Classical Heisenberg spins on the centred rectangular lattice, with J₁, J₂, J₃ and J₅

The infinite centred rectangular lattice consists of the integer points (x, y) with x + y even, with metric R² = x² + 2y². Each site has a classical unit vector S in three dimensions, and H = Σ J Sᵢ·Sⱼ, counting each pair once, with couplings labelled by symmetry class.

class | R² | example | pairs per site
1 | 3 | (0,0) to (1,1) | 2
2 | 4 | (0,0) to (2,0) | 1
3 | 8 | (0,0) to (0,2) | 1
5 | 12 | (0,0) to (2,2) | 2

Bound the ground-state energy per site, E₀, for (J₁, J₂, J₃, J₅) = (12, 10, 7, −2), (3, −2, 1, 1), (−8, 4, −3, −1) and (−3, −1, 1, 2).

Decimal bounds are rounded outwards (lower ones down, upper ones up). Gaps come from the printed bounds.

The Luttinger–Tisza method relaxes |S| = 1 on every site to ⟨|S|²⟩ = 1 on average. The energy is then a quadratic form in Fourier modes, so E₀ ≥ min λ(k), where λ is Λ = ½ Σ J e^(ik·r), summed over the separations r. Here k·r = ux + vy.
Λ = 2J₁ cos u cos v + J₂ cos 2u + J₃ cos 2v + 2J₅ cos 2u cos 2v

Symmetric points of the zone give:
k₁ = (0°, 0°): 2J₁ + J₂ + J₃ + 2J₅
k₂ = (90°, 90°): 2J₅ − J₂ − J₃
k₃ = (0°, 180°): J₂ + J₃ + 2J₅ − 2J₁

For (12, 10, 7, −2), in terms of each class's mean C = ⟨Sᵢ·Sⱼ⟩, the energy per site is E = 24C₁ + 10C₂ + 7C₃ − 4C₅ ≥ −45. A squared sum of the spins a, b, c, … of a cluster is never negative, and averaging it over the cluster's symmetry images constrains these means. Brackets give the classes of its pairs. Elaborate squares can do better than simple ones, but are listed only where they match the best bound from λ.
On the rhombus a (1,−1), b (0,0), c (2,0), d (1,1) [ab, ac, bd, cd in class 1; bc in 2; ad in 3], ⟨|a + b + c + d|²⟩ = 4 + 8C₁ + 2C₂ + 2C₃, so L₁ = 2 + 4C₁ + C₂ + C₃ ≥ 0. So E + 21 = 6L₁ + 4(1 + C₂) + (1 + C₃) + 4(1 − C₅) ≥ 0.
In floating point, λ = 37, −21, −11 at the symmetric points. The least found is −21, at k₂.
Collinear spins at azimuth k·r on the site at r, with k = (90°, 90°), all at polar angle 90° (as whenever none is given), have C = (0, −1, −1, 1) and E = −21. So E₀ = −21. Relative to the size of the upper bound, the gaps were 114% (bonds) and 0 (squares). The lower bound used only ⟨|S|²⟩ = 1, so it holds for every mode. The uniform mode has eigenvalue 37, so at magnetization M, E ≥ −21 + 58M², and a field h ≥ 116, which adds −hM, saturates the spins.

For (3, −2, 1, 1), E = 6C₁ − 2C₂ + C₃ + 2C₅ ≥ −11.
On the straight row a (0,0), b (1,1), c (2,2) [ab, bc in 1; ac in 5], L₂ = ⟨|a + b + c|²⟩ = 3 + 4C₁ + 2C₅ ≥ 0.
On (0,0), (1,1), (0,2) [ab, bc in 1; ac in 3], L₃ = ⟨|a + b + c|²⟩ = 3 + 4C₁ + 2C₃ ≥ 0. So E + 13/2 = L₂ + (1/2)L₃ + 2(1 − C₂) ≥ 0.
Here λ = 7, 3, −5 at the symmetric points. A numerical search suggests the line k = (0, q). Along it, with t = cos q, λ = 6t² + 6t − 5, which is least at t = −1/2, where it is −13/2. The least found is −13/2, at k = (0°, 120°).
Coplanar spins with k = (0°, 120°) have C = (−1/2, 1, −1/2, −1/2) and E = −13/2. So E₀ = −13/2. The gaps were 69% (bonds) and 0 (squares).

For (−8, 4, −3, −1), E = −16C₁ + 4C₂ − 3C₃ − 2C₅ ≥ −25.
On (0,0), (2,0), (1,1) [ac, bc in 1; ab in 2], ⟨|a + b − 2c|²⟩ = 6 − 8C₁ + 2C₂, so L₄ = 3 − 4C₁ + C₂ ≥ 0. So E + 17 = 4L₄ + 3(1 − C₃) + 2(1 − C₅) ≥ 0.
Here λ = −17, −3, 15 at the symmetric points. The least found is −17, at k₁.
Collinear spins with k = (0°, 0°) have C = (1, 1, 1, 1) and E = −17. So E₀ = −17. The gaps were 47% (bonds) and 0 (squares).

For (−3, −1, 1, 2), E = −6C₁ − C₂ + C₃ + 4C₅ ≥ −12.
On the sites of L₂, L₅ = ⟨|a − b + c|²⟩ = 3 − 4C₁ + 2C₅ ≥ 0.
On a (0,0), b (2,0), c (1,1), d (0,2) [ac, bc, cd in 1; ab in 2; ad in 3; bd in 5], L₆ = ⟨|a + b − c + 2d|²⟩ = 7 − 8C₁ + 2C₂ + 4C₃ + 4C₅ ≥ 0.
On the rectangle a (0,0), b (2,0), c (0,2), d (2,2) [ab, cd in 2; ac, bd in 3; ad, bc in 5], ⟨|b + c − a − d|²⟩ = 4 − 4C₂ − 4C₃ + 4C₅, so L₇ = 1 − C₂ − C₃ + C₅ ≥ 0. So E + 7 = (1/2)L₅ + (1/2)L₆ + L₇ + (1 − C₂) ≥ 0.
Here λ = −2, 4, 10 at the symmetric points. A numerical search suggests the line k = (0, q). Along it, with t = cos q, λ = 10t² − 6t − 6, which is least at t = 3/10, where it is −69/10. The least found is −69/10, at k = (0°, 72.5°). A grid of N steps along each reciprocal period misses at most B(2π/N)²/8, where B sums bounds on Λ's second derivatives in those phases. With B = 26, the grids N = 8, 64, 8192 (refined only where needed, in interval arithmetic) have the least λ = −6, −6.8991, −6.9000, and so prove E₀ ≥ −8.1, −6.931, −6.9001.
Coplanar spins with k = (0°, 72.5°) have C = (0.300706, 1, −0.819152, −0.819152) and E ≤ −6.8999. So −6.9001 ≤ E₀ ≤ −6.8999. The gaps were 74% (bonds), 1.5% (squares) and 0.0029% (Luttinger–Tisza, all from the grid and rounding).